Density-matrix bounds for AsO as its bond stretches, (7e, 8o)

The bond length is set to r = 1.4, 1.62, 1.9, 2.3, 2.8, 3.2 and 4 Å. At each point H is the Coulomb Hamiltonian of 7 electrons in the 8 natural orbitals of a ²B₂ CASSCF/def2-SVP solution, with 17 inner orbitals (10 a₁, 1 a₂, 3 b₁, 3 b₂) kept full. This finite model is defined by its integrals in double precision, and its lower bounds say nothing about the continuum.

Orbitals at 1.62 Å (C2v labels; main atomic weights; outer means beyond the valence shells):
1 (b₂): π; O 2p 76%, As 4p 23%
2 (a₁): σ; O 2p 67%, As 4p 27%
3 (b₁): π; O 2p 71%, As 4p 28%
4 (b₂): π*; As 4p 77%, O 2p 22%
5 (b₁): π*; As 4p 65%, O 2p 28%
6 (a₁): σ*; As 4p 49%, O 2p 18%, non-valence 15%
7 (a₁), 8 (a₂): outer O dδ

E(r) is H's lowest doublet eigenvalue, in millihartree (mEh) from −2308.653 hartree. The correlation energy will mean its depth below Φ, the high-spin determinant of these orbitals with most weight in that state. How do the lower bounds hold up along this path, and what do they prove about its shape?

Energy bounds are rounded outwards (lower ones down, upper ones up). The gaps and percentages that follow come from the printed numbers.

⟨H⟩ is linear in the one- and two-electron density matrices (the moments), so its minimum under conditions that every state obeys is a lower bound, here certified in interval arithmetic. The minimizing moments are called the optimum. With annihilators a, occupations n = a†a and their total N, ⟨B†B⟩ ≥ 0 for any linear combination B of monomials aa (D), a†a† (Q) or a†a (G). For aaa (T1) or a†aa (T2), the three-electron terms cancel in ⟨B†B + BB†⟩ ≥ 0. With S_z = S = 1/2, the sum rules are ⟨X(N↑ − 4)⟩ = ⟨X(N↓ − 3)⟩ = ⟨XS₊⟩ = 0 for X = 1 or a†a.

Full CI gives the trial state Ψ (²B₂), which is numerically exact, so the gaps below are the lower bounds' own slack.
r | natural occupations | weight of Φ | correlation energy | E ≤
1.4 Å | 1.98 1.98 1.95 1.01 0.05 0.02 0.00 0.00 | 0.96 | 88.7 | −36.415
1.62 Å | 1.97 1.96 1.91 1.02 0.09 0.04 0.00 0.00 | 0.93 | 115 | −114.672
1.9 Å | 1.95 1.93 1.80 1.04 0.20 0.07 0.00 0.00 | 0.85 | 157 | −84.158
2.3 Å | 1.97 1.79 1.43 1.02 0.57 0.21 0.00 0.00 | 0.58 | 227 | −20.32
2.8 Å | 2.00 1.42 1.11 1.00 0.89 0.58 0.00 0.00 | 0.27 | 346 | 6.162
3.2 Å | 2.00 1.22 1.05 1.00 0.95 0.78 0.00 0.00 | 0.19 | 423 | 9.961
4 Å | 2.00 1.07 1.01 1.00 0.99 0.93 0.00 0.00 | 0.14 | 517 | 11.387
At 2.3 Å, 2.8 Å, 3.2 Å and 4 Å, Φ is a poor reference. It may lie well above the Hartree–Fock determinant, which would make the relative gaps there look smaller.

Lower bounds, with each gap as a share of the correlation energy:
r | DQ | DQG | DQG+T1 | DQG+T1+T2
1.4 Å | −372 (378%) | −42.38 (6.7%) | −40.08 (4.1%) | −36.660 (0.28%)
1.62 Å | −571 (397%) | −121.83 (6.2%) | −119.79 (4.5%) | −115.237 (0.49%)
1.9 Å | −734 (414%) | −95.55 (7.3%) | −92.74 (5.5%) | −85.694 (0.98%)
2.3 Å | −931 (401%) | −36.94 (7.3%) | −31.75 (5.0%) | −23.22 (1.3%)
2.8 Å | −1107 (322%) | −2.47 (2.5%) | 1.48 (1.4%) | 5.287 (0.25%)
3.2 Å | −1190 (284%) | 5.93 (0.95%) | 8.147 (0.43%) | 9.755 (0.049%)
4 Å | −1300 (254%) | 9.666 (0.33%) | 10.281 (0.21%) | 11.330 (0.011%)
mean seconds | 0.3 | 0.5 | 1.1 | 8.9

Next is the DQG optimum, uncertified. An eigenvalue is the least value of a condition's mean square over B with coefficients of norm 1 (– if above −10⁻⁵). At 2.3 Å, 2.8 Å and 3.2 Å another doublet is so close that the optimum may resemble a mixture of states.
r | DQG gap | largest difference from Ψ's occupations | T1 eigenvalue | T2 eigenvalue | gap closed by T1
1.4 Å | 5.965 | 0.0058 | −0.0020 | −0.0029 | 39%
1.62 Å | 7.158 | 0.013 | −0.0027 | −0.0050 | 28%
1.9 Å | 11.392 | 0.036 | −0.0086 | −0.016 | 25%
2.3 Å | 16.62 | 0.22 | −0.035 | −0.038 | 31%
2.8 Å | 8.632 | 0.24 | −0.038 | −0.061 | 46%
3.2 Å | 4.031 | 0.17 | −0.037 | −0.072 | 55%
4 Å | 1.721 | 0.14 | −0.078 | −0.14 | 36%

At 1.62 Å, Ψ has the leading weights |22210000⟩ 0.927, |22012000⟩ 0.026, |12121000⟩ 0.016 (digits are occupations of that point's natural orbitals, in order). The DQG optimum violates T1, for example on orbitals 1 [π], 2 [σ] and 6 [σ*]. For B = a₆↑a₂↑a₁↓ (braces are anticommutators), {B†, B} = n₁↓n₂↑n₆↑ + (1−n₁↓)(1−n₂↑)(1−n₆↑) = 1 − n₁↓ − n₂↑ − n₆↑ + n₁↓n₂↑ + n₁↓n₆↑ + n₂↑n₆↑ has the mean 0.0010 in Ψ, but −0.0016 in that optimum. Alone, this inequality gives E ≥ −121.80, closing 0.4% of the gap.

That optimum also violates T2, for example on orbitals 2 [σ], 3 [π], 5 [π*] and 6 [σ*]. Take B₁ = a†₂↓a₆↑a₃↑ and B₂ = a†₆↓a₆↑a₅↑.
rounded mean of | Ψ | DQG
{B₁†, B₁} = (1−n₂↓)n₃↑n₆↑ + n₂↓(1−n₃↑)(1−n₆↑) = n₂↓ − n₂↓n₃↑ − n₂↓n₆↑ + n₃↑n₆↑ | 0.0437 | 0.0504
{B₂†, B₂} = n₅↑n₆↑(1−n₆↓) + (1−n₅↑)(1−n₆↑)n₆↓ | 0.0065 | 0.0047
{B₁†, B₂} = [n₆↑ + (1−n₆↑)]a†₃↑a†₆↓a₅↑a₂↓ = a†₃↑a†₆↓a₅↑a₂↓ | 0.0156 | 0.0180
In the last column the cross term's size exceeds the Cauchy–Schwarz limit √(0.0504×0.0047) = 0.0154. For B = B₁ − 3B₂, ⟨B†B + BB†⟩ = 0.0504 + 9×0.0047 − 6×0.0180 = −0.0153, against 0.0086 in Ψ. Alone, this 2×2 block gives E ≥ −121.81, closing 0.3% of the gap.

At 2.3 Å, where the DQG gap is largest in mEh, Ψ has the leading weights |22210000⟩ 0.580, |22012000⟩ 0.170, |22111000⟩ 0.098. The DQG optimum violates T1, for example on orbitals 1 [O 2pπ] and 4 [As 4pπ]. For B = a₄↓a₄↑a₁↓, {B†, B} = n₁↓n₄↑n₄↓ + (1−n₁↓)(1−n₄↑)(1−n₄↓) = 1 − n₁↓ − n₄↑ − n₄↓ + n₁↓n₄↑ + n₁↓n₄↓ + n₄↑n₄↓ has the mean 0.003 in Ψ, but −0.023 in that optimum. Alone, this inequality gives E ≥ −36.60, closing 2.0% of the gap.

That optimum also violates T2, for example on orbitals 3 [π], 4 [As 4pπ] and 5 [π*]. For B = a†₄↑a₅↓a₃↓, {B†, B} = n₃↓(1−n₄↑)n₅↓ + (1−n₃↓)n₄↑(1−n₅↓) = n₄↑ − n₃↓n₄↑ + n₃↓n₅↓ − n₄↑n₅↓ has the mean 0.015 in Ψ, but −0.025 in that optimum. Alone, this inequality gives E ≥ −36.75, closing 1.1% of the gap.

At 4 Å, Ψ has the leading weights |21111100⟩ 0.165, |22210000⟩ 0.140, |22012000⟩ 0.136. The DQG optimum violates T1, for example on orbitals 2 [σ], 3 [π], 5 [π*] and 6 [σ*]. Take B₁ = a₆↓a₆↑a₅↓ and B₂ = a₆↑a₃↓a₂↓.
rounded mean of | Ψ | DQG
{B₁†, B₁} = n₅↓n₆↑n₆↓ + (1−n₅↓)(1−n₆↑)(1−n₆↓) = 1 − n₅↓ − n₆↑ − n₆↓ + n₅↓n₆↑ + n₅↓n₆↓ + n₆↑n₆↓ | 0.341 | 0.430
{B₂†, B₂} = n₂↓n₃↓n₆↑ + (1−n₂↓)(1−n₃↓)(1−n₆↑) | 0.055 | 0.009
{B₁†, B₂} = −[n₆↑ + (1−n₆↑)]a†₅↓a†₆↓a₃↓a₂↓ = −a†₅↓a†₆↓a₃↓a₂↓ | −0.111 | −0.165
In the last column the cross term's size exceeds the Cauchy–Schwarz limit √(0.430×0.009) = 0.062. For B = B₁ + 2B₂, ⟨B†B + BB†⟩ = 0.430 + 4×0.009 − 4×0.165 = −0.194, against 0.117 in Ψ. Alone, this 2×2 block gives E ≥ 9.671, closing 0.3% of the gap.

One point's lower bound and another's upper bound enclose E(4 Å) − E(1.62 Å), which the trial energies put at 126.059.
conditions | at least | at most | width over that
DQG | 9.666 − (−114.672) = 124.338 | 11.387 − (−121.83) = 133.217 | 7.0%
DQG+T1 | 10.281 − (−114.672) = 124.953 | 11.387 − (−119.79) = 131.177 | 4.9%
DQG+T1+T2 | 11.330 − (−114.672) = 126.002 | 11.387 − (−115.237) = 126.624 | 0.49%
DQG proves that 1.62 Å is the lowest of these points in this orbital space, whereas DQ cannot rule out 1.4 Å, 1.9 Å, 2.3 Å, 2.8 Å, 3.2 Å or 4 Å.